19 strictly correlated dipoles in a dome-shaped dot with a super-Gaussian core

In the continuous plane, 19 dipoles have a density ρ that is the sum of a part ∝ exp(−r³), holding 3, and a part ∝ √(1 − r²/100) for r < 10, holding 16. Pairs at distance d repel with w = 1/d³. V is the least mean repulsion of any plan, a joint distribution of the 19 positions with density ρ.

Bounds on V are rounded outwards (lower ones down, upper ones up), and percentages come from the printed numbers unless stated otherwise.

A first bound uses only ∫r²ρ ≈ 3·0.659 + 16·40 ≈ 642. As Σ_{i<j} d² = 19Σ|r_i|² − |Σr_i|², the mean d² of the 171 pairs is at most (1/9)·642 ≈ 71.3, and since w is falling and convex in d², V is at least 171 times w at that d²: V ≥ 0.28.

Upper bounds. The mean number N(r) within r is 1, 2, … at r = 0.546, 0.826, 1.17, 2.05, 2.92, 3.60, 4.18, 4.70, 5.19, 5.64, 6.08, 6.51, 6.93, 7.35, 7.77, 8.20, 8.66, 9.18. Cut ρ into 1900 thin annuli of equal weight, deal them into 100 equally likely configurations, optimize each one's angles and rotate it at random. Placing dipoles at N(r) = t, 1 + t, 2 + t, … for 0 < t < 1 gives V ≤ 4.2842, the zigzag t, 2 − t, 2 + t, 4 − t, 4 + t, … gives 3.9101, and annealing the deal gives 3.8187 (12 s).

Lower bounds. Suppose w ≥ g = u(r) + u(r′) + Σ_{l≤L} K_l(r, r′) cos lθ at all radii and mutual angles θ, where each kernel K_l is positive semidefinite. Summed over all pairs and self-pairs, its term is a sum of squared multipole moments, which average at least those of ρ (zero for l > 0). So V ≥ 18∫ρu + ½∬ρρK₀ − ½Σ∫ρK_l(r, r). A semidefinite program finds g in 20 radial splines, and interval arithmetic checks it everywhere, lowering it slightly where needed. Gaps to the best plan are relative to its repulsion:
L | unknowns | V ≥ | gap | time | g at r = r′ = 5.4
0 | 210 | 2.1812 | 43% | 4 s | 0.00079
1 | 420 | 3.3906 | 11% | 6 s | 0.00222 + 0.00267 cos θ
2 | 630 | 3.6317 | 4.9% | 6 s | 0.00429 + 0.00653 cos θ + 0.00304 cos 2θ
3 | 840 | 3.7151 | 2.7% | 8 s | 0.00674 + 0.01088 cos θ + 0.00649 cos 2θ + 0.00279 cos 3θ
4 | 1050 | 3.7615 | 1.5% | 12 s | 0.00914 + 0.01493 cos θ + 0.00987 cos 2θ + 0.00533 cos 3θ + 0.00204 cos 4θ
6 | 1470 | 3.8004 | 0.48% | 19 s | 0.01243 + 0.02043 cos θ + 0.01447 cos 2θ + 0.00896 cos 3θ + 0.00484 cos 4θ + 0.00217 cos 5θ + 0.00063 cos 6θ
8 | 1890 | 3.8060 | 0.33% | 22 s | 0.01323 + 0.02180 cos θ + 0.01563 cos 2θ + 0.01003 cos 3θ + 0.00572 cos 4θ + 0.00281 cos 5θ + 0.00113 cos 6θ + 0.00034 cos 7θ + 0.00006 cos 8θ
12 | 2730 | 3.8063 | 0.32% | 52 s | 0.01320 + 0.02174 cos θ + 0.01555 cos 2θ + 0.00997 cos 3θ + 0.00567 cos 4θ + 0.00280 cos 5θ + 0.00113 cos 6θ + 0.00035 cos 7θ + 0.00005 cos 8θ + 0.00001 cos 9θ + 0.00002 cos 10θ + 0.00002 cos 11θ + 0.00002 cos 12θ

So 3.8063 ≤ V ≤ 3.8187. What follows is uncertified. In the best plan, multipole fluctuations account for 6% of the unrounded gap (l = 0), 5% (l = 1), 4% (l = 2), 3% (l = 3), 3% (l = 4), 3% (l = 5) and 2% (l = 6). The rest is any other l, w − g on the plan's pairs, and discretization.

The bound's derivative approximates the Kantorovich potential v = δV/δρ; a trap −v would balance the repulsion. The last three columns are averages over the best plan, for a dipole at r and for the count within r:
r | N(r) | ρ | v − v(9.7) | outward force | distance to nearest neighbour | count's variance
0.24 | 0.20 | 1.1 | 4.49 | 2.7 | 1.1 | 0.2
0.42 | 0.61 | 1.1 | 3.89 | 3.7 | 1.0 | 0.2
1 | 2.56 | 0.47 | 1.88 | 2.7 | 1.1 | 0.4
2.6 | 4.59 | 0.074 | 0.315 | 0.22 | 2.2 | 0.3
3.9 | 6.51 | 0.070 | 0.160 | 0.062 | 3.2 | 0.8
5 | 8.61 | 0.066 | 0.111 | 0.034 | 3.8 | 0.4
5.9 | 10.58 | 0.062 | 0.0825 | 0.031 | 3.9 | 1.1
6.7 | 12.45 | 0.057 | 0.0596 | 0.027 | 4.1 | 0.4
7.5 | 14.37 | 0.051 | 0.0395 | 0.024 | 4.2 | 1.0
8.4 | 16.44 | 0.041 | 0.0204 | 0.019 | 4.4 | 0.6
9.4 | 18.36 | 0.026 | 0.00407 | 0.014 | 4.8 | 0.4
9.7 | 18.77 | 0.019 | 0 | 0.013 | 4.8 | 0.2

How closely the rounded series for g follow w at r = r′ = 5.4 (rounded and not yet lowered, they can slightly exceed it):
θ | w | L = 1 | L = 2 | L = 4 | L = 12
15° | 0.35697 | 0.00480 | 0.01323 | 0.03690 | 0.05810
30° | 0.04579 | 0.00453 | 0.01147 | 0.02598 | 0.03313
45° | 0.01416 | 0.00411 | 0.00891 | 0.01389 | 0.01414
60° | 0.00635 | 0.00356 | 0.00604 | 0.00532 | 0.00618
75° | 0.00352 | 0.00291 | 0.00335 | 0.00171 | 0.00349
90° | 0.00225 | 0.00222 | 0.00125 | 0.00131 | 0.00224
105° | 0.00159 | 0.00153 | −0.00003 | 0.00152 | 0.00160
120° | 0.00122 | 0.00089 | −0.00050 | 0.00105 | 0.00123
150° | 0.00088 | −0.00009 | 0.00015 | 0.00013 | 0.00090
180° | 0.00079 | −0.00045 | 0.00080 | 0.00079 | 0.00075

Each program's dual is a relaxed pair distribution. In any plan 19 + 2⟨Σ_{i<j} cos lθ⟩ is a mean square, but these distributions need to keep it nonnegative only for l ≤ L:
l | L = 1 | L = 2 | L = 4 | L = 12 | plan
1 | 0.4 | 0.2 | 0.1 | 0.3 | 0.5
2 | −311 | 1.7 | 0.4 | 0.3 | 0.5
3 | 69 | −282 | 3 | 4 | 4
4 | 327 | 90 | 11 | 7 | 7
5 | −59 | 33 | −185 | 10 | 9
6 | −257 | 272 | 85 | 17 | 11